Effective mass along ∇z from the ground state's density, in a tetragonal lattice with space group P4₂/mbc

In the infinite continuum, H = −∇² + (∇²√ρ)/√ρ has ground state √ρ, where

ρ = 1 − 0.35 C₁ + 0.25 C₂
C₁ = cos 2x cos z − cos 2y cos z
C₂ = sin 2x sin y cos z + sin x sin 2y cos z

The coordinates are the phases of the reciprocal basis vectors, in which ∇² = ∂x² + ∂y² + 0.25∂z². For small k along ∇z the lowest band is φ|k|². Bound φ = m/m*, which is also a mean-field condensate's superfluid fraction at this density.

Bounds are rounded outwards (lower ones down, upper ones up). Percentages come from the printed numbers.

For periodic u, the state √ρ exp(iκ(z + u)) has energy κ²J, where J = ⟨ρ|∇(z + u)|²⟩ is a mean over the cell. The best u is exact to order κ², so φ = min J/0.25. Subdividing the cell proves 0.21 ≤ ρ ≤ 1.79, so φ ≥ 0.21. By Cauchy–Schwarz, any conserved current also gives a lower bound. A uniform one gives φ ≥ 1/⟨1/ρ⟩ ≥ 0.89, and straight streamlines (Leggett) the mean of each line's harmonic mean, φ ≥ 0.91. At fixed z, ρ averages to 1, so no u(z) improves on φ ≤ 1.

Any u has a residual r = ∇·ρ∇(z + u), and correcting it would lower J by exactly ⟨r (−∇·ρ∇)⁻¹ r⟩. Replacing ρ there by its extremes puts the minimum between J − R/0.21 and J − R/1.79, where R = ⟨r (−∇²)⁻¹ r⟩. These 13 waves are needed, with −∇²f = tf:

wave | t | mean square
f₁ = cos 2x sin z − cos 2y sin z | 4.25 | 1/2
f₂ = sin 2x sin y sin z + sin x sin 2y sin z | 5.25 | 1/4
f₃ = sin 2z | 1 | 1/2
f₄ = cos x cos y sin 2z | 3 | 1/8
f₅ = cos 2x sin 2z + cos 2y sin 2z | 5 | 1/2
f₆ = sin 2x sin y sin 2z − sin x sin 2y sin 2z | 6 | 1/4
f₇ = cos 2x cos 2y sin 2z | 9 | 1/8
f₈ = cos 3x cos y sin 2z + cos x cos 3y sin 2z | 11 | 1/4
f₉ = sin 3x sin 2y sin 2z − sin 2x sin 3y sin 2z | 14 | 1/4
f₁₀ = cos 4x sin 2z + cos 4y sin 2z | 17 | 1/2
f₁₁ = sin 4x sin y sin 2z − sin x sin 4y sin 2z | 18 | 1/4
f₁₂ = cos 3x cos 3y sin 2z | 19 | 1/8
f₁₃ = cos 4x cos 2y sin 2z + cos 2x cos 4y sin 2z | 21 | 1/4

∇z·∇C₁ = −0.25 f₁ and ∇z·∇C₂ = −0.25 f₂. So u = 0 has r = 0.0875 f₁ − 0.0625 f₂ and R = 0.0875²×(1/2)/4.25 + 0.0625²×(1/4)/5.25 ≈ 0.0010867, giving 0.9793 ≤ φ ≤ 0.9976. Next vary u in f₁ and f₂.

−∇·(C₁∇f₁) = (1/4) f₃ − (9/2) f₇ + (17/8) f₁₀
−∇·(C₂∇f₁) = (5/8) f₆ + (13/8) f₉ + (17/8) f₁₁
−∇·(C₁∇f₂) = (7/8) f₆ + (15/8) f₉ + (19/8) f₁₁
−∇·(C₂∇f₂) = (1/8) f₃ + (3/8) f₄ − (5/16) f₅ − (11/8) f₈ − (17/16) f₁₀ + (19/8) f₁₂ + (21/16) f₁₃

With coefficients c₁ and c₂, J = 0.25 − 0.0875 c₁ + 0.03125 c₂ + 2.125 c₁² + 1.3125 c₂². Near its minimum, u = 0.021 f₁ − 0.012 f₂ has J ≈ 0.248914 and
r = −0.00175 f₁ + 0.0005 f₂ + 0.0022125 f₃ + 0.001125 f₄ − 0.0009375 f₅ − 0.00695625 f₆ − 0.033075 f₇ − 0.004125 f₈ − 0.01640625 f₉ + 0.01243125 f₁₀ − 0.02113125 f₁₁ + 0.007125 f₁₂ + 0.0039375 f₁₃.
Then R ≈ 3.663×10⁻⁵ (its largest parts being 41% from f₇, 17% from f₁₁ and 13% from f₉), so 0.99495 ≤ φ ≤ 0.99558. The best u has the symmetry of ∇z·∇ρ, and all such waves up to a cutoff give:

symmetrized waves in u | J/0.25 ≤ | φ ≥ | φ ≤ | width/(1 − φ) | time
6 with t ≤ 5.25 | 0.99565 | 0.99502 | 0.99557 | 12% | 0.6 ms
14 with t ≤ 9 | 0.99558 | 0.99523 | 0.99554 | 6.9% | 0.4 ms
31 with t ≤ 16.25 | 0.99556 | 0.99530 | 0.99553 | 5.1% | 0.7 ms
71 with t ≤ 27 | 0.995495 | 0.995472 | 0.995492 | 0.44% | 1 ms
161 with t ≤ 46.25 | 0.9954888 | 0.9954868 | 0.9954886 | 0.040% | 2 ms
356 with t ≤ 80 | 0.99548823 | 0.99548805 | 0.99548821 | 0.0035% | 6 ms
465 with t ≤ 94.25 | 0.99548820 | 0.99548812 | 0.99548819 | 0.0016% | 9 ms

So 1.00453225 ≤ m*/m ≤ 1.00453233. Second order in ρ − 1 gives 1 − 0.0010867/0.25, which is provably too high, by about 3.7% of 1 − φ. Along ∇x, φ lies in [0.96101, 0.96106], so that direction is heavier.

Changing the modulation gives:

ρ | second order | certified φ
1 − 0.175 C₁ + 0.125 C₂ | 0.99891 | [0.99890, 0.99891]
1 + 0.25 C₂ | 0.99926 | [0.99925, 0.99926]
1 − 0.35 C₁ | 0.99640 | [0.99629, 0.99630]